Moment hierarchy for the spin-1 Heisenberg model on an eight-coordinated cubic net, J = (1, 1)

Spins 1 sit on an infinite eight-coordinated cubic net. Its 3D cell has six sites (A1 to A6), and A2(−1,0,0) is A2 shifted by (−1,0,0) cells. Each cell's 24 bonds form two symmetry classes:
class 1, J₁ = 1: A1–A2(−1,0,0), A1–A3(−1,−1,−1), A1–A4(0,0,−1), A1–A5(0,1,0), A2–A3(0,0,−1), A2–A5(1,1,1), A2–A6(0,1,0), A3–A4(0,1,0), A3–A6(−1,0,0), A4–A5(−1,0,0), A4–A6(−1,−1,−1), A5–A6(0,0,−1) (making a connected net)
class 2, J₂ = 1: A1–A2, A1–A3, A1–A4, A1–A5, A2–A3, A2–A5, A2–A6, A3–A4, A3–A6, A4–A5, A4–A6, A5–A6 (making octahedra)
H = Σ J Sᵢ·Sⱼ counts each bond once, with ħ = 1. Bound the ground-state energy per site, e.

Bounds and proved ranges are rounded outwards (lower ends down, upper ends up). Gaps and percentages come from the printed numbers.

Let c₁, c₂ be the means of ⟨S·S⟩ over each class. Then e = 2c₁ + 2c₂. Adding angular momenta shows 4c₁ + 4c₂ ≥ −9 on an eight-arm star. Multiplying by 0.5 gives e ≥ −4.5000.

Any state bounds e from above. These repeat a unit along the given cell vectors, perhaps with commuting or disjoint gates on top, so that interval arithmetic can evaluate them on the infinite lattice.
optimized unit | repeated by | e ≤
24 unentangled spins | (1,1,2) (1,−1,0) (0,1,−1) | −2.7320
24 spins with 96 commuting gates exp(−iθSᶻSᶻ), one a bond, in local axes | (1,1,2) (1,−1,0) (0,1,−1) | −2.9913
two 9-site and one 6-site cluster | (1,1,2) (1,−1,0) (0,1,−1) | −2.8462
two 9-site and one 6-site cluster joined by eight 3-site gates | (1,1,2) (1,−1,0) (0,1,−1) | −2.8988

The matrix ⟨P†Q⟩ over any list of operators is positive semidefinite in every state. A ground state averaged over symmetries keeps its energy, so entries can be equated under translations and 24 point operations, and many vanish or coincide by spin symmetries and time reversal. Optimizing over the remaining entries, or moments, is a semidefinite program, whose dual certificate is verified in interval arithmetic. The list is centred on A1, with 1 included, and reach is the sum of an operator's sites' distances from the centre, in bonds. For example, with A1, A2(−1,0,0), A2 as sites 0 to 2, the matrix's real part, summed over components, includes
P \ Q | S₀ | S₁ | S₂ | iS₀×S₁ | iS₀×S₂
S₀ | 2 | c₁ | c₂ | −c₁ | −c₂
S₁ | c₁ | 2 | ⟨S₁·S₂⟩ | c₁ | 0
S₂ | c₂ | ⟨S₁·S₂⟩ | 2 | 0 | c₂
iS₀×S₁ | −c₁ | c₁ | 0 | 4 − c₁ − ⟨(S₀·S₁)²⟩ | 2⟨S₁·S₂⟩ − Re⟨(S₀·S₁)(S₀·S₂)⟩
iS₀×S₂ | −c₂ | 0 | c₂ | 2⟨S₁·S₂⟩ − Re⟨(S₀·S₁)(S₀·S₂)⟩ | 4 − c₂ − ⟨(S₀·S₂)²⟩

rung | operators added (how many) | moments | e ≥ | relative gap to −2.9913 | uncertified c₁, c₂ | seconds
1 | Sᵢ to reach 1 (9) | 9 | −6.0001 | 101% | −2.00, −1.00 | <0.1
2 | Sᵢ to reach 2 (46) | 55 | −5.4642 | 83% | −1.73, −1.00 | <0.1
3 | Sᵢ·Sⱼ on bonds to reach 2 (12) | 72 | −5.4642 | 83% | −1.73, −1.00 | <0.1
4 | Sᵢ×Sⱼ on bonds to reach 2 (12) | 82 | −3.3628 | 12% | −1.06, −0.62 | <0.1
5 | rank-2 SᵢSⱼ on bonds to reach 2 (12) | 82 | −3.3628 | 12% | −1.06, −0.62 | <0.1
6 | products of spins two steps apart to reach 2 (183) | 1040 | −3.2234 | 7.8% | −1.01, −0.60 | 0.7
7 | three-spin products to reach 2 (112) | 1282 | −3.2194 | 7.6% | −1.01, −0.60 | 2
8 | Sᵢ to reach 3 (137); Sᵢ·Sⱼ on bonds to reach 4 (96); Sᵢ×Sⱼ on bonds to reach 3 (60); rank-2 SᵢSⱼ on bonds to reach 3 (60) | 4496 | −3.1380 | 4.9% | −0.99, −0.58 | 35
Rank 2 is the symmetric traceless part of the tensor product, and pairs two steps apart get all three products. Three-spin products live on connected triples, as Sᵢ(Sⱼ·Sₖ) and Sᵢ·(Sⱼ×Sₖ). The levels of a three-arm star require 2c₁ + c₂ ≥ −4, but rungs 1, 2 and 3 have −5.00, −4.46 and −4.46. Rung 4 has −2.74.

Starting from rung 7's −3.2194, each group of operators is either dropped or extended by one shell, and the extensions' gains were used to choose rung 8:
operators | e ≥ if dropped | next reach (how many) | moments | e ≥ if extended
Sᵢ | −3.3685 | 3 (137) | 3156 | −3.1533
Sᵢ·Sⱼ on bonds | −3.2337 | 3 (60) | 1851 | −3.2118
Sᵢ×Sⱼ on bonds | −3.2938 | 3 (60) | 2391 | −3.1616
rank-2 SᵢSⱼ on bonds | −3.2194 | 3 (60) | 2898 | −3.2194
products of spins two steps apart | −3.3151 | not run | – | –
three-spin products | −3.2234 | not run | – | –
Dropping Sᵢ costs most, 0.1491 or 65% of that rung's gap. Of the extensions that were run, that of Sᵢ gains most, 0.0661 or 29% of that rung's gap. Adding Sᵢ×Sⱼ on bonds gained 2.1014 at first, but only 0.0744 of that is lost by dropping them now.

Rung 8 raises the −4.5000 worked out above to −3.1380, with a separate certificate that isn't printed. So −3.1380 ≤ e ≤ −2.9913, which is 0.2593 to 0.4060 below the unentangled state's −2.7320. Diagonalizing 12 sites with periods (1,1,0) (1,0,1) (0,1,1) gives an uncertified −2.5000, which the upper bound rules out for the infinite lattice. Minimizing and maximizing a mean under rung 7 and e ≤ −2.9913 bounds it too.
symmetry-averaged mean | rung 8, uncertified | best trial state | proved range
c₁ | −0.986 | −0.951 | −1.096 to −0.801
c₂ | −0.583 | −0.545 | −0.695 to −0.400
S·S on A1–A6 (2 steps) | 0.929 | not run | ≥ 0.414
S·S on A1–A3(0,0,−1) (2 steps) | 0.784 | not run | 0.236 to 0.884
S·S on A1–A6(−1,0,−1) (3 steps) | −0.912 | not run | −1.516 to 0.225
S·S on A1–A2(0,−1,0) (3 steps) | −0.794 | not run | −1.087 to −0.235

At other values of J₂, rung 7 and a state with commuting gates, its repeating unit and angles chosen afresh for each row, give these bounds, beside the rung's uncertified means:
J₂ | e ≥ | e ≤ | relative gap | c₁ | c₂ | S·S on A1–A6
0.25 | −2.3969 | −2.2209 | 7.9% | −1.08 | −0.46 | 0.89
0.5 | −2.6495 | −2.4652 | 7.5% | −1.06 | −0.54 | 0.92
0.75 | −2.9270 | −2.7232 | 7.5% | −1.03 | −0.57 | 0.94
1.25 | −3.5224 | −3.2672 | 7.8% | −0.99 | −0.61 | 0.97
1.5 | −3.8332 | −3.5491 | 8.0% | −0.97 | −0.63 | 0.97
2 | −4.4720 | −4.1262 | 8.4% | −0.94 | −0.65 | 0.98